Three charges in a plane, odd under reflection: a lower bound from the local energy, built term by term

Particles 1, 2 and 3 move in the xy plane with masses 1, 10 and 2 and charges −1, −1 and 2, and their centre of mass is at rest. The distances of 1 and 2 from 3 are a and b, and from each other u. Throughout, ∇² stands for Σ∇ᵢ²/mᵢ and ∇f·∇g for Σ∇ᵢf·∇ᵢg/mᵢ, summed over the moving particles. E is the lowest level with orbital angular momentum 0 whose spatial wave function is odd under y → −y. In units with ħ = 1, in which the Coulomb energy of unit charges at unit distance is 1,
  H = −∇²/2 + V, with V = −2/a − 2/b + 1/u.
A large variational calculation gives E ≈ −1.67859 (computed), and the continuum for this symmetry starts at −40/27 (the symmetry rules out s orbitals). The task is to prove a lower bound without a basis set.

The configurations are |a − b| ≤ u ≤ a + b. The cosines of the triangle's angles at 1, 2 and 3 are c₁ = (a² + u² − b²)/(2au), c₂ = (b² + u² − a²)/(2bu) and c = (a² + b² − u²)/(2ab). The Cartesian coordinates x₁, y₁, x₂, y₂ are measured from 3. The lowest state is unique and has no nodes beyond those that its symmetry forces, so it is χ times a function of a, b and u, where χ = x₁y₂ − y₁x₂. As ∇²χ = 0, ∇²(χf) = χΔf, where Δf = ∇²f + 2∇χ·∇f/χ. Then
  |∇a|² = 3/2, |∇b|² = 3/5, |∇u|² = 11/10, ∇a·∇b = c/2, ∇a·∇u = c₁, ∇b·∇u = c₂/10, Δa = 9/(2a), Δb = 9/(5b), Δu = 33/(10u).

The local energy of φ = χ exp(−S) is
  W = Hφ/φ = V + ΔS/2 − |∇S|²/2.
For any state ψ of this form, integration by parts gives ⟨ψ|H − W|ψ⟩ = ∫|∇ψ − ψ∇φ/φ|²/2 ≥ 0, so E ≥ inf W (Barta's inequality). Here S must be finite inside the region. It may have cusps, but no kink across a surface, which would add a delta function to W. W is concave in the coefficients of S, so optimizing them is a convex problem with one constraint for each configuration, and only a few constraints are active. Adding a multiple of f to S changes W at the rate Δf/2 − ∇S·∇f. It can raise the best bound by at most its coefficient times the sum of these rates, weighted by the active constraints' Lagrange multipliers. Limits are for ε → 0⁺. Where W diverges, the constraint is that its leading coefficient is not negative, and the rates are those of that coefficient. The rates use the printed coefficients. Multipliers and optimized values are only computed. The multipliers add up to 1, apart from those where W diverges, and negligible ones are left out. “Proved” means that W ≥ the bound, with its denominators cleared, was verified rigorously for all configurations by Bernstein subdivision. Proved bounds are rounded down, and the gaps and their percentages come from the bounds and E as printed.

Start with S = αa + βb + γu, for which
  W = (9α − 8)/(4a) + (9β − 20)/(10b) + (33γ + 20)/(20u) − 3α²/4 − 3β²/10 − 11γ²/20 − αβc/2 − αγc₁ − βγc₂/10.
With γ = 0, β = 2.23 and α = 0.9, E ≥ −3.11 is proved, which leaves a gap of 1.4 to the computed E.
At the optimum, the active constraints are:
  (1) a = 1/ε + 2, b = 2, u = 1/ε (particle 1 far away, in line on the same side of 3): W → −3α²/4 − αβ/2 − αγ − 3β²/10 + βγ/10 − 11γ²/20 + 9β/20 − 1, multiplier 0.5
  (2) a = 2, b = 1/ε + 2, u = 1/ε (particle 2 far away, in line on the same side of 3): W → −3α²/4 − αβ/2 + αγ − 3β²/10 − βγ/10 − 11γ²/20 + 9α/8 − 1, multiplier 0.5
  (3) a = 2 + ε, b = ε, u = 2 (particle 2 at 3, in line on the same side of 3): εW → 0.9β − 2, multiplier 1.7
  (4) a = ε, b = 2 + ε, u = 2 (particle 1 at 3, in line on the same side of 3): εW → 9α/4 − 2, multiplier 0.84
Constraint (1) lies on a = 1/ε + ℓ, b = ℓ, u = 1/ε for some ℓ, where
  W → (9β − 20)/(10ℓ) − 3(α + β/3 + 2γ/3)²/4 − 13(β − γ)²/60.

Each new term comes from a scan of simple ones, with constants sized from the variational wave function. Every candidate in turn is added, with all the coefficients roughly optimized, and one is picked by how much of the gap it closes, with a penalty for a long Δf. The other candidates shown are sampled afterwards, favouring those that gain, but leaving out any that beat it or nearly tie. Pairs of the candidates shown are tried too, though some may be skipped. A pair is kept only if it looks clearly better than those tried that include the term picked and have no tiny coefficient. The search also tries dropping a term that it added earlier, or changing any constant in it. These tries are reported only when they are adopted.

Round 1. About 180 candidates are tried for a term δf, including these:
  f = a²/(b + u), Δf = 12/(b + u) − 9a²/(5b(b + u)²) − 33a²/(10u(b + u)²) − 2a(c + 2c₁)/(b + u)² + a²(17 + 2c₂)/(5(b + u)³).
  f = b²/(a + u), Δf = 24/(5(a + u)) − 9b²/(2a(a + u)²) − 33b²/(10u(a + u)²) − 2b(5c + c₂)/(5(a + u)²) + 2b²(13 + 10c₁)/(5(a + u)³).
  f = u²/(10 + a + b + u), Δf = 44/(5(10 + a + b + u)) − 9u²/(2a(10 + a + b + u)²) − 9u²/(5b(10 + a + b + u)²) − u(77 + 40c₁ + 4c₂)/(10(10 + a + b + u)²) + 2u²(16 + 5c + 10c₁ + c₂)/(5(10 + a + b + u)³).
  f = u²/(3 + a + b + u), Δf = 44/(5(3 + a + b + u)) − 9u²/(2a(3 + a + b + u)²) − 9u²/(5b(3 + a + b + u)²) − u(77 + 40c₁ + 4c₂)/(10(3 + a + b + u)²) + 2u²(16 + 5c + 10c₁ + c₂)/(5(3 + a + b + u)³).
  f = ln(5 + a − b + u), Δf = 9/(2a(5 + a − b + u)) − 9/(5b(5 + a − b + u)) + 33/(10u(5 + a − b + u)) − (16 − 5c + 10c₁ − c₂)/(5(5 + a − b + u)²).
  f = a(b − u)/(2 + b + u).
With all the coefficients optimized again:
  f | rates at (1), (2), (3), (4) | weighted sum | best δ | bound
  a²/(b + u) | −2.9, 0, −0.9, 0 | −3.0 | −0.34 | −2.39
  b²/(a + u) | 0, −2.9, 0, −2.3 | −3.4 | −0.16 | −2.78
  u²/(10 + a + b + u) | 0.44, 1.3, −0.018, −0.046 | 0.80 | no gain (meaning under about 1% of what is left to gain)
  u²/(3 + a + b + u) | 0.44, 1.3, −0.073, −0.18 | 0.59 | no gain
  ln(5 + a − b + u) | 0, 0.23, −0.1, 0.45 | 0.32 | 3.0 | −2.86
  a(b − u)/(2 + b + u) | −0.21, 0, 0.68, 0 | 1.1 | no gain
Keep a²/(b + u), so that S = αa + βb + γu + δa²/(b + u).
With δ = −0.34, γ = 0.63, β = 1.96 and α = 0.9, E ≥ −2.42 is proved, which leaves a gap of 0.74.
At the optimum, the active constraints are:
  (1) a = 1/ε, b = 1/ε² + 1/ε, u = 1/ε² (both far away, in line on the same side of 3): W → −3α²/4 − αβ/2 + αγ − 3β²/10 − βγ/10 − 11γ²/20, multiplier 0.6
  (2) a = 1.8/ε, b = 1.2/ε, u = 1/ε (both far away, 32° apart as seen from 3): multiplier 0.3
  (3) a = 1/ε², b = 1/ε² + 1/ε, u = 1/ε (both far away, in line on the same side of 3): W → −0.75α² − 0.5αβ + αγ − 3.5αδ − 0.3β² − 0.1βγ − 0.3βδ − 0.55γ² + 3.2γδ − 4.95δ², multiplier 0.1
  (4) a = ε, b = 2 + ε, u = 2 (particle 1 at 3, in line on the same side of 3): εW → 9α/4 − 2, multiplier 0.44
  (5) a = ε, b = 0.18ε, u = 1.18ε (both at 3, in line on opposite sides of 3): the coefficient of 1/ε in W, multiplier 0.32

Round 2. About 170 candidates are tried for a term ηf, including these:
  f = a²/(2 + b + u)², Δf = 12/(2 + b + u)² − 18a²/(5b(2 + b + u)³) − 33a²/(5u(2 + b + u)³) − 4a(c + 2c₁)/(2 + b + u)³ + 3a²(17 + 2c₂)/(5(2 + b + u)⁴).
  f = (u − a)²/(3 + b)², Δf = −9(u − a)/(a(3 + b)²) + 33(u − a)/(5u(3 + b)²) + 2(13 − 10c₁)/(5(3 + b)²) − 18(u − a)²/(5b(3 + b)³) + 4(5c − c₂)(u − a)/(5(3 + b)³) + 18(u − a)²/(5(3 + b)⁴).
  f = ln(3 + b), Δf = 9/(5b(3 + b)) − 3/(5(3 + b)²).
  f = (a − b)³/(10 + u)², Δf = 27(a − b)²/(2a(10 + u)²) − 27(a − b)²/(5b(10 + u)²) + 3(21 − 10c)(a − b)/(5(10 + u)²) − 33(a − b)³/(5u(10 + u)³) + 6(a − b)²(c₂ − 10c₁)/(5(10 + u)³) + 33(a − b)³/(5(10 + u)⁴).
  f = (b − u)/(2 + b + u), Δf = 9/(5b(2 + b + u)) − 33/(10u(2 + b + u)) − 9(b − u)/(5b(2 + b + u)²) − 33(b − u)/(10u(2 + b + u)²) + 1/(2 + b + u)² + (17 + 2c₂)(b − u)/(5(2 + b + u)³).
One more from the sample is left out, because its weighted sum of rates is unreliable.
With all the coefficients optimized again:
  f | rates at (1), (2), (3), (4), (5) | weighted sum | best η | bound
  a²/(2 + b + u)² | 0, 0, 0, 0, 0 | 0 | no gain
  (u − a)²/(3 + b)² | 0, 0, 0, −0.36, 0 | −0.16 | no gain
  ln(3 + b) | 0, 0, 0, 0, 1.7 | 0.54 | 3.5 | −1.88
  (a − b)³/(10 + u)² | −0.011, −0.25, 1.1, 0.19, 0 | 0.11 | no gain
  (b − u)/(2 + b + u) | 0, 0, 0, 0, 1.8 | 0.58 | 0.90 | −2.22
Keep ln(3 + b), so that S = αa + βb + γu + δa²/(b + u) + η ln(3 + b).
With η = 3.6, δ = −0.42, γ = 0.13, β = 1 and α = 0.98, E ≥ −1.9 is proved, which leaves a gap of 0.22.
At the optimum, the active constraints are:
  (1) a = 4.21, b = 0.76, u = 4.07 (74° apart as seen from 3): multiplier 0.94
  (2) a = 0.45, b = 1.76, u = 1.31 (in line on the same side of 3): multiplier 0.06
  (3) a = ε, b = 0.6ε, u = 1.6ε (both at 3, in line on opposite sides of 3): εW → 9α/4 + 3β/2 + 33γ/32 + 92685δ/42592 + η/2 − 113/24, multiplier 0.17

Round 3. About 170 candidates are tried for a term ζf, including these:
  f = ln(20 + a − b + u), Δf = 9/(2a(20 + a − b + u)) − 9/(5b(20 + a − b + u)) + 33/(10u(20 + a − b + u)) − (16 − 5c + 10c₁ − c₂)/(5(20 + a − b + u)²).
  f = a²/(5 + b + u), Δf = 12/(5 + b + u) − 9a²/(5b(5 + b + u)²) − 33a²/(10u(5 + b + u)²) − 2a(c + 2c₁)/(5 + b + u)² + a²(17 + 2c₂)/(5(5 + b + u)³).
  f = ln(2 + a − b + u), Δf = 9/(2a(2 + a − b + u)) − 9/(5b(2 + a − b + u)) + 33/(10u(2 + a − b + u)) − (16 − 5c + 10c₁ − c₂)/(5(2 + a − b + u)²).
  f = a²/(3 + a), Δf = 12/(3 + a) − 21a/(2(3 + a)²) + 3a²/(3 + a)³.
  f = a²/(2 + b + u), Δf = 12/(2 + b + u) − 9a²/(5b(2 + b + u)²) − 33a²/(10u(2 + b + u)²) − 2a(c + 2c₁)/(2 + b + u)² + a²(17 + 2c₂)/(5(2 + b + u)³).
With all the coefficients optimized again:
  f | rates at (1), (2), (3) | weighted sum | best ζ | bound
  ln(20 + a − b + u) | −0.028, 0.29, 0.089 | 0.0062 | 6.1 | −1.864
  a²/(5 + b + u) | −0.32, 0.52, 0 | −0.27 | −0.10 | −1.868
  ln(2 + a − b + u) | −0.099, 2.9, 0.89 | 0.23 | 0.49 | −1.828
  a²/(3 + a) | −0.45, 1.1, 0 | −0.36 | −0.12 | −1.862
  a²/(2 + b + u) | −0.42, 0.84, 0 | −0.34 | −0.12 | −1.861
Keep ln(2 + a − b + u), so that S = αa + βb + γu + δa²/(b + u) + η ln(3 + b) + ζ ln(2 + a − b + u).
With ζ = 0.5, η = 2, δ = −0.26, γ = 0.1, β = 1.6 and α = 0.65, E ≥ −1.834 is proved, which leaves a gap of 0.16.
At the optimum, the active constraints are:
  (1) a = 2.84, b = 0.75, u = 2.71 (72° apart as seen from 3): multiplier 0.93
  (2) a = 0.47, b = 2.96, u = 2.79 (64° apart as seen from 3): multiplier 0.06
  (3) a = 0.25, b = 0.07, u = 0.32 (in line on opposite sides of 3): multiplier 0.01
  (4) a = ε, b = 0.16ε, u = 1.16ε (both at 3, in line on opposite sides of 3): the coefficient of 1/ε in W, multiplier 0.019

Round 4. About 170 candidates are tried for a term κf, including these:
  f = (b − u)³/(1 + a)², Δf = 27(b − u)²/(5b(1 + a)²) − 99(b − u)²/(10u(1 + a)²) + 3(17 − 2c₂)(b − u)/(5(1 + a)²) − 9(b − u)³/(a(1 + a)³) + 6(2c₁ − c)(b − u)²/(1 + a)³ + 9(b − u)³/(1 + a)⁴.
  f = bu/(b + u), Δf = −(2a²bu − 33b⁴ − 13b³u − 8bu³ − 18u⁴)/(10bu(b + u)³).
  f = ln(5 + a² + b²), Δf = 84/(5(5 + a² + b²)) − 6a²/(5 + a² + b²)² − 12b²/(5(5 + a² + b²)²) − 4abc/(5 + a² + b²)².
  f = b²/(a + u).
  f = (b − u)²/(10 + b + u)³.
  f = (a − b)²/(1 + u), Δf = 9(a − b)/(a(1 + u)) − 18(a − b)/(5b(1 + u)) + (21 − 10c)/(5(1 + u)) − 33(a − b)²/(10u(1 + u)²) + 2(a − b)(c₂ − 10c₁)/(5(1 + u)²) + 11(a − b)²/(5(1 + u)³).
  f = (b − u)²/(1 + a), Δf = 18(b − u)/(5b(1 + a)) − 33(b − u)/(5u(1 + a)) + (17 − 2c₂)/(5(1 + a)) − 9(b − u)²/(2a(1 + a)²) + 2(2c₁ − c)(b − u)/(1 + a)² + 3(b − u)²/(1 + a)³.
With all the coefficients optimized again:
  f | rates at (1), (2), (3), (4) | weighted sum | best κ | bound
  (b − u)³/(1 + a)² | −0.70, 0.27, 0.62, 0 | −0.63 | −0.081 | −1.793
  bu/(b + u) | −0.24, −0.21, 7.0, 4.0 | −0.090 | −0.37 | −1.813
  ln(5 + a² + b²) | −0.14, −0.090, 1.6, 0 | −0.12 | −0.039 | −1.824
  b²/(a + u) | 0.073, −4.1, 4.0, 1.1 | −0.12 | −0.048 | −1.825
  (b − u)²/(10 + b + u)³ | 0.00090, 0.00029, −0.0025, 0 | 0.00083 | 98 | −1.799
  (a − b)²/(1 + u) | 0.14, −5.2, 1.3, 0 | −0.17 | −0.0097 | −1.827
  (b − u)²/(1 + a) | 0.55, 0.62, −2.7, 0 | 0.52 | 0.18 | −1.797
Keep (b − u)³/(1 + a)², so that S = αa + βb + γu + δa²/(b + u) + η ln(3 + b) + ζ ln(2 + a − b + u) + κ(b − u)³/(1 + a)².
With κ = −0.08, ζ = 0.6, η = 2, δ = −0.23, γ = 0.05, β = 1.64 and α = 0.64, E ≥ −1.796 is proved, which leaves a gap of 0.12.

So far, S = 0.64a + 1.64b + 0.05u − 0.23a²/(b + u) + 2 ln(3 + b) + 0.6 ln(2 + a − b + u) − 0.08(b − u)³/(1 + a)²
gives E ≥ −1.796. The gap is 8.2% of the first one, and 60% of the binding energy. Optimized, all the terms give −1.793, and leaving out one that was added earlier would give:
  without a²/(b + u): −2.07
  without ln(3 + b): −2.33
  without ln(2 + a − b + u): −1.860

The search went further. Those steps are left out, as each gained little or was not proved, but they did lead to a better bound. The best one proved is E ≥ −1.779, which leaves a gap of 0.10, and comes from
  S = 0.54a + 1.89b + 0.05u − 0.18a²/(b + u) + 1.4 ln(3 + b) + 0.6 ln(2 + a − b + u) − 0.09(b − u)³/(1 + a)² − 0.13b²/(a + u).